Two strictly correlated electrons in a double dot

In continuous three-dimensional space, the density ρ is a sum of normalized Gaussians ∝ exp(−a|r − R|²) with centres R on the z axis: weight 1 with a = 1 at z = 0 and weight 1 with a = 4 at z = 1.5. At distance d the two electrons repel with 1/d. V is the least mean repulsion of any plan, a joint distribution of their positions with density ρ.

Bounds on V are rounded outwards (lower ones down, upper ones up). Percentages come from the printed numbers.

Let s be the distance from the z axis. Each electron has ⟨z⟩ = 0.75, a variance of 0.875 in z, and ⟨s²⟩ = 0.625. The mean d² is at most 4(0.875 + 0.625), which would need a fixed centre of mass. As 1/d is falling and convex in d², V ≥ 0.408, which misses by 12% of V (in percentages, the best upper bound below stands for V). Independent electrons would repel by 0.912 (uncertified).

Putting them on opposite sides of the axis keeps ρ and maximizes d² = (z − z′)² + (s + s′)², which leaves a transport problem in the half-plane of (z, s). On a mesh, a plan that pairs cells gives an upper bound. A bilinear Kantorovich potential with u(r) + u(r′) ≤ 1/d everywhere gives V ≥ ∫ρu. Both allow for the curvature of 1/d, at most 2/d³, inside the cells, and for the density beyond the mesh.
cells | V ≥ | V ≤ | gap/V | time
18×6 | 0.386 | 0.472 | 19% | 0.2 s
30×10 | 0.4497 | 0.4656 | 3.4% | 0.3 s
48×16 | 0.4593 | 0.4638 | 0.97% | 1 s
72×24 | 0.46146 | 0.46311 | 0.36% | 14 s
108×36 | 0.46217 | 0.46285 | 0.15% | 150 s

Moving the dots, with their shapes fixed (72×24 cells):
centres | V ≥ | V ≤
0, 0.375 | 0.5872 | 0.5898
0, 0.75 | 0.5555 | 0.5579
0, 2.25 | 0.3696 | 0.3708

The rest is uncertified, from the finest mesh. For an electron at a given z, the table has the density per unit length, the mean number to its left, its partner's mean position and distance, u on and off the axis, and half the Hartree potential on the axis, which an independent partner would give. Only the potentials' slopes are comparable.
z | per length | number to the left | partner's z | distance | u, s = 0 | u, s = 0.7 | ½v_H
−1.25 | 0.12 | 0.04 | 1.2 | 2.7 | −0.018 | −0.034 | 0.55
−1 | 0.21 | 0.08 | 1.3 | 2.6 | 0.020 | 0.0004 | 0.62
−0.75 | 0.32 | 0.14 | 1.4 | 2.5 | 0.061 | 0.038 | 0.70
−0.5 | 0.44 | 0.24 | 1.5 | 2.4 | 0.108 | 0.078 | 0.77
−0.25 | 0.53 | 0.36 | 1.6 | 2.3 | 0.159 | 0.121 | 0.84
0 | 0.56 | 0.50 | 1.6 | 2.2 | 0.217 | 0.168 | 0.90
0.25 | 0.53 | 0.64 | 1.7 | 2.1 | 0.281 | 0.216 | 0.95
0.5 | 0.46 | 0.76 | 1.7 | 2.0 | 0.353 | 0.265 | 1.02
0.75 | 0.44 | 0.87 | 1.7 | 1.9 | 0.430 | 0.308 | 1.12
1 | 0.62 | 1.00 | 0.5 | 2.3 | 0.443 | 0.337 | 1.26
1.25 | 1.00 | 1.20 | −0.1 | 2.3 | 0.415 | 0.333 | 1.41
1.5 | 1.19 | 1.48 | −0.2 | 2.2 | 0.380 | 0.308 | 1.45
1.75 | 0.91 | 1.75 | 0.03 | 2.1 | 0.337 | 0.268 | 1.32
2 | 0.43 | 1.92 | 0.3 | 1.9 | 0.283 | 0.215 | 1.09

The plan has a correlation coefficient of −0.65 along the axis and −0.64 across it. Its mean d² is 4.93, against the limit of 6.00, and d has mean 2.20 and spread 0.30. With 0.87 electrons below z = 0.75, both lie on one side of it with probability 0.13; the least possible is 0.13, and independence gives 0.51.